Exact dimer ground states of a spin-(½, ½, 1, 1) chain with two dimers per cell

Each cell n ∈ ℤ has spins aₙ, bₙ, cₙ and dₙ of lengths ½, ½, 1 and 1 (ħ = 1), in that order. With Tₙ = aₙ + bₙ and Uₙ = cₙ + dₙ,

H = D + λV, D = Σₙ [0.5 Tₙ² + Uₙ²], V = Σₙ [dₙ·Tₙ₊₁ + cₙ·Tₙ + bₙ·Uₙ − bₙ₊₁·Uₙ].

Singlets on these dimers have energy 0. Bracket the range −λ₋ ≤ λ ≤ λ₊ in which no state is lower.

Bounds are rounded outwards (lower ones down, upper ones up), but values after ≈ are rounded to the nearest. Percentages come from the printed bounds.

If C is a spin, or a sum of spins, outside a dimer of total spin T, and has length at most ℓ, then −r T²/2 ≤ C·T ≤ ℓ T²/2, with r = 1 for ℓ = ½ and ℓ + 1 otherwise, the triplet being the worst case. H ≥ 0 as long as each dimer's term in D pays for its terms in λV.

For λ > 0, the terms of V, grouped by dimer, obey (dₙ₋₁ + cₙ)·Tₙ ≥ −3 Tₙ²/2 and bₙ·Uₙ − bₙ₊₁·Uₙ ≥ −(1 + 1/2) Uₙ²/2, so λ₊ ≥ 1/3. H is also the sum of the translates of

0.25 T₁² + 0.25 T₂² + U₁² + λ[d₁·T₂ + (5/6) c₁·T₁ + (1/6) c₂·T₂ + b₁·U₁ − b₂·U₁],

which on a₁…c₂ first turns negative at |λ| = 0.6409 for total spin 0, 0.6378 for 1, 0.7356 for 2 and 1.5332 for 3 (and no sooner for any other), so λ₊ ≥ 0.637.

Any state with ⟨λV⟩ < 0 wins once |λ| > ⟨D⟩/|⟨V⟩|. Trial states that gained little or nothing are left out. As a product state that repeats every two cells, couple b₁ + d₁ (spin 3/2) with c₁ to total spin ½, pointing up, so that ⟨b₁·c₁⟩ = −5/6, ⟨c₁·d₁⟩ = −5/3, ⟨bᶻ₁⟩ = 5/18, ⟨dᶻ₁⟩ = 5/9 and ⟨cᶻ₁⟩ = −1/3; likewise b₂ + d₂ with c₂, pointing down; point a₁ up and a₂ down. Per cell this has ⟨D⟩ = 14/9 and ⟨V⟩ = −46/27, so λ₊ ≤ 21/23 ≈ 0.9130. The best state of a finite run, with singlets elsewhere, gives λ₊ ≤ 0.8433 on c₁…d₂ (total spin 1), 0.7958 on a₁…d₂ (0) and 0.7794 on a₁…b₃ (1). Matrix-product states of bond dimension χ give λ₊ ≤ 1.9093/2.6758 ≤ 0.7136 (χ = 4), 1.6517/2.4783 ≤ 0.6665 (χ = 8) and 1.5502/2.3343 ≤ 0.6641 (χ = 16). The shares printed above for a₁…c₂ are rounded, so its optimized bound below is higher. Sharing each term among its copies in a cluster, equally or optimally, gives these lower bounds on λ₊:

best cluster tried of each length | equal shares | optimized | short of 0.6641 by | time
c₁…d₂ | 0.613 | 0.625 | 5.9% | 0.05 s
a₁…c₂ | 0.402 | 0.638 | 3.9% | 0.06 s
a₁…d₂ | 0.566 | 0.639 | 3.8% | 0.2 s
c₁…c₃ | 0.443 | 0.647 | 2.6% | 2 s
a₁…b₃ | 0.624 | 0.6571 | 1.1% | 4 s

So 0.6571 ≤ λ₊ ≤ 0.6641. The lower bound comes from the row a₁…b₃, and the upper from the state with χ = 16, by separate certificates that are not printed.

For λ < 0, the terms of −V, grouped by dimer, obey −(dₙ₋₁ + cₙ)·Tₙ ≥ −2 Tₙ²/2 and bₙ₊₁·Uₙ − bₙ·Uₙ ≥ −(1 + 1/2) Uₙ²/2, so λ₋ ≥ 1/2. H is also the sum of the translates of

0.25 T₁² + 0.25 T₂² + U₁² + λ[d₁·T₂ + c₁·T₁ + b₁·U₁ − b₂·U₁],

which on a₁…b₂ first turns negative at |λ| = 0.8081 for total spin 0, 0.8086 for 1, 1.0788 for 2 and 1.8036 for 3 (and no sooner for any other), so λ₋ ≥ 0.808.

As a product state that repeats every two cells, couple d₁ + b₂ (spin 3/2) with c₁ to total spin ½, pointing down, so that ⟨c₁·d₁⟩ = −5/3, ⟨c₁·b₂⟩ = −5/6, ⟨dᶻ₁⟩ = −5/9, ⟨bᶻ₂⟩ = −5/18 and ⟨cᶻ₁⟩ = 1/3; likewise d₂ + b₃ with c₂, pointing up; point a₁ up and a₂ down. Per cell this has ⟨D⟩ = 14/9 and ⟨V⟩ = 106/81, so λ₋ ≤ 63/53 ≈ 1.1887. Finite runs give λ₋ ≤ 1.0109 on c₁…d₂ (total spin 1), 0.9725 on c₁…b₃ (1) and 0.9489 on a₁…b₃ (1). Matrix-product states give λ₋ ≤ 1.6623/1.8406 ≤ 0.9032 (χ = 4), 1.3587/1.6096 ≤ 0.8442 (χ = 8) and 1.2440/1.4876 ≤ 0.8363 (χ = 16). Clusters give these lower bounds on λ₋:

best cluster tried of each length | equal shares | optimized | short of 0.8363 by | time
a₁…b₂ | 0.808 | 0.808 | 3.4% | 0.03 s
d₁…b₃ | 0.620 | 0.815 | 2.5% | 0.05 s
c₁…b₃ | 0.682 | 0.818 | 2.2% | 0.2 s
c₁…c₃ | 0.686 | 0.821 | 1.8% | 2 s
a₁…b₃ | 0.7559 | 0.826 | 1.2% | 4 s

So 0.826 ≤ λ₋ ≤ 0.8363. The lower bound comes from the row a₁…b₃, and the upper from the state with χ = 16, by separate certificates that are not printed.